Two-electron density-matrix bounds for triplet CoF₃, (12e, 9o)

The model geometry, chosen for the triplet, is planar C2v, with these bond lengths in Å: Co–F1 1.72; Co–F2, Co–F3 1.71. Angle: F1–Co–F2 106°. H is the Coulomb Hamiltonian of 12 electrons in the 9 natural orbitals of a ³B₁ CASSCF/cc-pVDZ solution, with 21 inner orbitals (11 a₁, 4 b₁, 6 b₂) kept full. This finite model is defined by its integrals in double precision, and its lower bounds say nothing about the continuum.

Orbitals (C2v labels; main atomic weights; outer means beyond the valence shells):
1 (a₂): π(Co–F2, Co–F3); F2/F3 2p 95%
2 (b₂): π(Co–F1); F1 2p 78%, F2/F3 2p 13%
3 (b₁), 4 (a₁): Co 3d
5 (a₁): σ(Co–F1); F1 2p 59%, Co 3d 38%
6 (b₂): π*(Co–F); Co 3d 87%
7 (a₂): Co 3d
8 (a₁): σ*(Co–F1); Co 3d 60%, F1 2p 26%
9 (a₁): outer Co d

The determinant Φ with occupations |222221100⟩ and unpaired spins up lies at −1679.6544 hartree. E is H's lowest triplet eigenvalue, in millihartree (mEh) from there, and −E will be called the correlation energy. How closely does each positivity condition bound E, and what does it forbid?

Energy bounds are rounded outwards (lower ones down, upper ones up). The gaps and percentages that follow come from the printed numbers, and are rounded down where marked ≥.

⟨H⟩ is linear in the one- and two-electron density matrices (the moments), so its minimum under conditions that every state obeys is a lower bound, here certified in interval arithmetic. The minimizing moments are called the optimum. With annihilators a, occupations n = a†a and their total N, ⟨B†B⟩ ≥ 0 for any linear combination B of monomials aa (D), a†a† (Q) or a†a (G). For aaa (T1) or a†aa (T2), the three-electron terms cancel in ⟨B†B + BB†⟩ ≥ 0. With S_z = S = 1, the sum rules are ⟨X(N↑ − 7)⟩ = ⟨X(N↓ − 5)⟩ = ⟨XS₊⟩ = 0 for X = 1 or a†a. They fix 21 ↑↑, 35 ↑↓ and 10 ↓↓ electron pairs, and 1, 8 and 6 hole pairs. The 1,279 distinct moments fill blocks of these sizes.
operators | A₁ | A₂ | B₁ | B₂
D, Q, ΔS_z = 0 | 25 | 20 | 16 | 20
D, Q, ΔS_z = ±1 | 8 | 10 | 8 | 10
G, ΔS_z = 0 | 50 | 40 | 32 | 40
G, ΔS_z = ±1 | 25 | 20 | 16 | 20
T1, ΔS_z = ±1/2 | 80 | 82 | 80 | 82
T1, ΔS_z = ±3/2 | 16 | 22 | 24 | 22
T2, ΔS_z = ±1/2 | 276 | 264 | 249 | 264
T2, ΔS_z = ±3/2 | 80 | 82 | 80 | 82

H couples Φ by V = 20 mEh to a function with occupations |221122200⟩ that lies Δ = 39 above it, so those two alone reach about Δ/2 − √(V² + Δ²/4) = −8.4. Full CI (852 ³B₁ functions) gives a state Ψ with the leading weights |222221100⟩ 0.788, |221122200⟩ 0.090, |222201120⟩ 0.042, |222211110⟩ 0.019, |212212110⟩ 0.011, |221212200⟩ 0.0099 and occupations 1.998, 1.981, 1.883, 1.871, 1.842, 1.131, 1.111, 0.169, 0.014. Another triplet lies only about 13 mEh higher, so an optimum may resemble a mixture of states more than Ψ. Ψ proves E ≤ −122.563 and is numerically exact, so a lower bound's gap to that is its own slack. Among cheaper upper bounds, CISD (108 functions) gives −105.9, CISDT (398 functions) gives −116.9 and CISDTQ (720 functions) gives −122.31, with excitations counted by orbital occupations.

In the ladder, Pauli caps each spin orbital at one electron. An eigenvalue is the least value of a condition's mean square over B with coefficients of norm 1, and the last column has those below −10⁻⁵ of the next two conditions, at each optimum.
conditions | E ≥ | gap | gap over −E | seconds | eigenvalues
D | −15549 | 15426.437 | 12587% | 0.9 | Q −5.0, G −31
D+Pauli | −11278 | 11155.437 | 9102% | 0.7 | Q −1.0, G −9.3
DQ | −743 | 620.437 | 506% | 0.8 | G −1.3, T1 −0.36
DG | −184.5 | 61.937 | 51% | 1.1 | Q −0.15, T1 −0.15
DQG | −136.86 | 14.297 | 12% | 1.3 | T1 −0.030, T2 −0.061
DQG+T1 | −130.54 | 7.977 | 6.5% | 2.2 | T2 −0.012
DQG+T2 | −123.671 | 1.108 | 0.90% | 17 | T1 −0.0015
DQG+T1+T2 | −123.623 | 1.060 | 0.86% | 19 | –

D alone lets orbital 4 [Co 3d] hold 5.01 electrons, and Pauli closes 28% of the D gap.

The D+Pauli optimum violates Q, for example on orbitals 1 [π(Co–F2, Co–F3)] and 7 [Co 3d]. For B = a†₁↑a†₇↑, B†B = (1−n₁↑)(1−n₇↑) = 1 − n₁↑ − n₇↑ + n₁↑n₇↑ has the rounded mean 0.000 in Ψ, but −1.000 in that optimum. In all, Q closes 94% of the D+Pauli gap. Imposing this inequality alone gains next to nothing. All of Q on these 2 orbitals gives E ≥ −10782, or 4.7% of the gain from Q.

The DQ optimum violates G, for example on orbitals 8 [σ*(Co–F1)] and 9 [outer Co d]. For B = a†₈↑a₉↓, B†B = (1−n₈↑)n₉↓ = n₉↓ − n₈↑n₉↓ has the mean 0.004 in Ψ, but −0.211 in that optimum. In all, G closes 98% of the DQ gap. Imposing this inequality alone gives E ≥ −741, or 0.3% of the gain from G. All of G on these 2 orbitals gives E ≥ −739, or 0.7% of that gain.

The DG optimum violates Q, for example on orbitals 5 [σ(Co–F1)] and 8 [σ*(Co–F1)]. For B = a†₅↑a†₈↑, B†B = (1−n₅↑)(1−n₈↑) = 1 − n₅↑ − n₈↑ + n₅↑n₈↑ has the rounded mean 0.000 in Ψ, but −0.047 in that optimum. In all, Q closes 77% of the DG gap. Imposing this inequality alone gives E ≥ −181.0, or 7.3% of the gain from Q. All of Q on these 2 orbitals gives E ≥ −178.6, or 12% of that gain.

The DQG optimum violates T1, for example on orbitals 3, 4 [Co 3d], 5 [σ(Co–F1)] and 7 [Co 3d]. Take B₁ = a₇↓a₅↓a₃↓ and B₂ = a₇↓a₄↓a₃↓ (braces are anticommutators).
rounded mean of | Ψ | DQG
{B₁†, B₁} = n₃↓n₅↓n₇↓ + (1−n₃↓)(1−n₅↓)(1−n₇↓) = 1 − n₃↓ − n₅↓ − n₇↓ + n₃↓n₅↓ + n₃↓n₇↓ + n₅↓n₇↓ | 0.002 | 0.090
{B₂†, B₂} = n₃↓n₄↓n₇↓ + (1−n₃↓)(1−n₄↓)(1−n₇↓) | 0.008 | 0.008
{B₁†, B₂} = [n₃↓n₇↓ − (1−n₃↓)(1−n₇↓)]a†₅↓a₄↓ = −(1 − n₃↓ − n₇↓)a†₅↓a₄↓ | 0.001 | −0.041
In the last column the cross term's size exceeds the Cauchy–Schwarz limit √(0.090×0.008) = 0.027. For B = B₁ + 2B₂, ⟨B†B + BB†⟩ = 0.090 + 4×0.008 − 4×0.041 = −0.042, against 0.038 in Ψ. In all, T1 closes 44% of the DQG gap. Imposing this 2×2 block alone gives E ≥ −136.78, or 1.3% of the gain from T1. All of T1 on these 4 orbitals gives E ≥ −136.78, or 1.3% of that gain.

The DQG optimum violates T2, for example on orbitals 4 [Co 3d], 5 [σ(Co–F1)], 7 [Co 3d] and 8 [σ*(Co–F1)]. Take B₁ = a†₈↑a₇↓a₅↓ and B₂ = a†₈↑a₇↓a₄↓.
rounded mean of | Ψ | DQG
{B₁†, B₁} = n₅↓n₇↓(1−n₈↑) + (1−n₅↓)(1−n₇↓)n₈↑ = n₈↑ + n₅↓n₇↓ − n₅↓n₈↑ − n₇↓n₈↑ | 0.143 | 0.227
{B₂†, B₂} = n₄↓n₇↓(1−n₈↑) + (1−n₄↓)(1−n₇↓)n₈↑ | 0.019 | 0.009
{B₁†, B₂} = [n₇↓(1−n₈↑) − (1−n₇↓)n₈↑]a†₅↓a₄↓ = (n₇↓ − n₈↑)a†₅↓a₄↓ | −0.042 | −0.070
In the last column the cross term's size exceeds the Cauchy–Schwarz limit √(0.227×0.009) = 0.045. For B = B₁ + 3B₂, ⟨B†B + BB†⟩ = 0.227 + 9×0.009 − 6×0.070 = −0.112, against 0.062 in Ψ. In all, T2 closes 92% of the DQG gap. Imposing this 2×2 block alone gives E ≥ −136.83, or 0.2% of the gain from T2. All of T2 on these 4 orbitals gives E ≥ −135.75, or 8.4% of that gain.

The DQG+T1 optimum violates T2, for example on orbitals 4 [Co 3d], 5 [σ(Co–F1)], 6 [π*(Co–F)], 7 [Co 3d] and 8 [σ*(Co–F1)]. Take B₁ = a†₆↑a₈↓a₆↓, B₂ = a†₇↑a₈↓a₇↓, B₃ = a†₈↑a₈↓a₄↓ and B₄ = a†₈↑a₈↓a₅↓.
rounded mean of | Ψ | DQG+T1
{B₁†, B₁} = (1−n₆↑)n₆↓n₈↓ + n₆↑(1−n₆↓)(1−n₈↓) = n₆↑ − n₆↑n₆↓ − n₆↑n₈↓ + n₆↓n₈↓ | 0.8080 | 0.7570
{B₂†, B₂} = (1−n₇↑)n₇↓n₈↓ + n₇↑(1−n₇↓)(1−n₈↓) | 0.8127 | 0.7476
{B₃†, B₃} = n₄↓(1−n₈↑)n₈↓ + (1−n₄↓)n₈↑(1−n₈↓) | 0.0131 | 0.0166
{B₄†, B₄} = n₅↓(1−n₈↑)n₈↓ + (1−n₅↓)n₈↑(1−n₈↓) | 0.0128 | 0.0095
{B₁†, B₂} = [n₈↓ + (1−n₈↓)]a†₆↓a†₇↑a₇↓a₆↑ = a†₆↓a†₇↑a₇↓a₆↑ | 0.0047 | 0.0045
{B₁†, B₃} = −[n₈↓ + (1−n₈↓)]a†₆↓a†₈↑a₆↑a₄↓ = −a†₆↓a†₈↑a₆↑a₄↓ | −0.0050 | −0.0068
{B₁†, B₄} = −[n₈↓ + (1−n₈↓)]a†₆↓a†₈↑a₆↑a₅↓ = −a†₆↓a†₈↑a₆↑a₅↓ | 0.0498 | 0.0459
{B₂†, B₃} = −[n₈↓ + (1−n₈↓)]a†₇↓a†₈↑a₇↑a₄↓ = −a†₇↓a†₈↑a₇↑a₄↓ | −0.0112 | −0.0159
{B₂†, B₄} = −[n₈↓ + (1−n₈↓)]a†₇↓a†₈↑a₇↑a₅↓ = −a†₇↓a†₈↑a₇↑a₅↓ | 0.0722 | 0.0705
{B₃†, B₄} = [(1−n₈↑)n₈↓ − n₈↑(1−n₈↓)]a†₄↓a₅↓ = −(n₈↑ − n₈↓)a†₄↓a₅↓ | 0.0017 | 0.0056
For B = B₁ + B₂ + 4B₃ − 10B₄, the last column gives ⟨B†B + BB†⟩ = 0.7570 + 0.7476 + 16×0.0166 + 100×0.0095 + 2×0.0045 − 8×0.0068 − 20×0.0459 − 8×0.0159 − 20×0.0705 − 80×0.0056 = −0.2284, against 0.4141 in Ψ. In all, T2 closes 87% of the DQG+T1 gap. Imposing this 4×4 block alone gives E ≥ −130.51, or 0.4% of the gain from T2. All of T2 on these 5 orbitals gives E ≥ −130.42, or 1.7% of that gain.

The optima's moments, here and above, are uncertified. In this selection, n with no arrow counts both spins, and S is an orbital's spin.
rounded mean of | Ψ | DQG+T1+T2 | DQG+T1 | DQG | DQ
n₁ | 1.998 | 1.998 | 1.997 | 1.997 | 1.727
n₂ | 1.981 | 1.981 | 1.974 | 1.976 | 1.571
n₃ | 1.883 | 1.869 | 1.827 | 1.804 | 1.735
n₄ | 1.871 | 1.858 | 1.806 | 1.733 | 1.516
n₅ | 1.842 | 1.840 | 1.838 | 1.823 | 1.612
n₆ | 1.131 | 1.144 | 1.170 | 1.206 | 1.444
n₇ | 1.111 | 1.121 | 1.173 | 1.225 | 1.297
n₈ | 0.169 | 0.174 | 0.197 | 0.216 | 0.788
n₉ | 0.014 | 0.015 | 0.017 | 0.019 | 0.310
a†₈↑a†₈↓a₅↓a₅↑ | −0.203 | −0.201 | −0.200 | −0.202 | −0.155
a†₈↑a†₈↓a₄↓a₄↑ | −0.055 | −0.055 | −0.067 | −0.074 | −0.014
a†₉↑a†₉↓a₄↓a₄↑ | −0.052 | −0.052 | −0.059 | −0.063 | −0.267
S₆·S₇ | 0.216 | 0.211 | 0.193 | 0.170 | 0.040
S₃·S₄ | 0.025 | 0.025 | 0.030 | 0.032 | 0.005

So −123.623 ≤ E ≤ −122.563. CISD provably holds at least 105.9/136.86 ≥ 77.3% of the correlation energy by DQG, and 105.9/123.623 ≥ 85.6% by DQG+T1+T2.